Coupled CH₃ tops in 2,2-dichloropropane

In 2,2-dichloropropane (SMILES CC(C)(Cl)Cl), top 1 is a CH₃ on C and top 2 a CH₃ on C. Let φᵢ be top i's angle from the potential's minimum, right-handed about the bond that points out to it. With pᵢ = −i∂/∂φᵢ, yᵢ = 1 − cos 3φᵢ and sᵢ = sin 3φᵢ, the model on the torus is, in cm⁻¹,

H = 5.3p₁² + 5.3p₂² − 0.05p₁p₂ + 875y₁ + 875y₂ + 100y₁y₂ − 107s₁s₂.

The potential was fitted to MP2/def2-TZVP energies of relaxed structures (rms error 20 cm⁻¹), and the kinetic terms come from the moments of inertia; the rounded numbers define H. Each pᵢ is conserved modulo 3. Let E(σ₁,σ₂) be the lowest level with pᵢ ≡ σᵢ, and bound E(0,0), E(1,0), E(1,1) and E(1,−1) well enough to order them. All claims are about this model, not about experiment.

Bounds, including derived ones and the separated tops' levels, are rounded outwards (lower ones down, upper ones up), unless marked ≈. The percentage comes from the printed numbers.

First separate the tops, using −0.05p₁p₂ ≥ −0.025(p₁² + p₂²), 100y₁y₂ ≥ 0 and −107s₁s₂ ≥ −53.5(s₁² + s₂²). Then H ≥ h₁ + h₂, with h₁ = 5.275p₁² + 875y₁ − 53.5s₁² and h₂ the same for top 2. Plane waves with a bounded tail give their two lowest levels from below: h₁ has 133.147 and 395.331 for σ = 0, and 133.147 and 395.331 for σ = ±1. The sum of the two tops' lowest levels bounds a sector's lowest level. The smaller sum with one top excited, β, bounds its next level.

In every sector the separable bound is 266.294, and β = 528.478.

Against the upper bound E(0,0) ≤ 283.111045 found below, this is 16.8 too low (5.9% of E(0,0), in 300 ms), whereas the product state closest to the last Ritz vector below gives E(0,0) ≤ 283.51, 0.40 higher. Switching on one coupling at a time (uncertified), −0.05p₁p₂ moves the level by −0.00077 and leaves a slack of 0.65; 100y₁y₂ moves the level by 0.68 and leaves a slack of 0.68; −107s₁s₂ moves the level by −0.44 and leaves a slack of 15.

In waves with pᵢ = σᵢ + 3kᵢ, the diagonal is the kinetic energy plus 1850, and the elements for a step in (p₁, p₂) are −487.5 for ±(3, 0), −487.5 for ±(0, 3), 51.75 for ±(3, 3) and −1.75 for ±(3, −3). Keep |kᵢ| ≤ M. The Ritz vector's mean and variance, evaluated exactly, go into Temple's inequality with β. In the table it first beats the separable bound at M = 4, where it is 283.694 − 998.20/(528.478 − 283.694) ≈ 279.62 for E(0,0). Differences between sectors are taken before the levels' bounds are rounded.

M | E(0,0) | E(1,0) − E(0,0) | E(1,1) − E(1,−1) | time
1 | no bound | no bound | no bound | –
2 | [90, 338] | [−253, 250] | [−264, 264] | 20 ms
3 | [252, 291] | [−40, 39] | [−44, 44] | 30 ms
4 | [279.6, 283.7] | [−4.7, 4.3] | [−6, 6] | 40 ms
5 | [282.88, 283.14] | [−0.31, 0.26] | [−0.38, 0.38] | 200 ms
6 | [283.1030, 283.1118] | [−0.012, 0.010] | [−0.016, 0.016] | 100 ms
7 | [283.11086, 283.11106] | [−0.00028, 0.00020] | [−0.00039, 0.00039] | 100 ms
8 | [283.111041, 283.111045] | [−4.2×10⁻⁶, 2.9×10⁻⁶] | [−7×10⁻⁶, 7×10⁻⁶] | 200 ms
9 | [283.111044, 283.111045] | [0.47×10⁻⁷, 1.17×10⁻⁷] | [−7×10⁻⁸, 7×10⁻⁸] | 200 ms
10 | [283.111044, 283.111045] | [9.047×10⁻⁸, 9.095×10⁻⁸] | [−4.7×10⁻¹⁰, 4.7×10⁻¹⁰] | 300 ms
11 | [283.111044, 283.111045] | [9.0781×10⁻⁸, 9.0785×10⁻⁸] | [−2.4×10⁻¹², 2.4×10⁻¹²] | 400 ms
12 | [283.111044, 283.111045] | [9.0783×10⁻⁸, 9.0784×10⁻⁸] | [−9×10⁻¹⁵, 9×10⁻¹⁵] | 600 ms
13 | [283.111044, 283.111045] | [9.0783×10⁻⁸, 9.0784×10⁻⁸] | [−5.1×10⁻¹⁷, −0.1×10⁻¹⁷] | 700 ms

The sign of E(1,0) − E(0,0) is fixed at M = 9 and the sign of E(1,1) − E(1,−1) is fixed at M = 13. The last row's bounds also put E(1,1) − E(1,0) in [9.0783×10⁻⁸, 9.0784×10⁻⁸], so the order in 2,2-dichloropropane is E(0,0) < E(1,0) < E(1,1) < E(1,−1). The splitting E(1,0) − E(0,0) is 2.7216 to 2.7217 kHz. For independent tops the splittings would add; here the mean of E(1,±1) departs from that by an amount in [0.48×10⁻¹⁶, 1.10×10⁻¹⁶]. Alone, and uncertified, −0.05p₁p₂ would make E(1,1) − E(1,−1) equal to −1.3×10⁻¹⁷, and −107s₁s₂ to 2.1×10⁻¹⁸.

Gaps and ratios use the printed bounds unless stated. Intermediate decimals and uncertified values are each rounded from full precision. The conclusions use the row M = 13.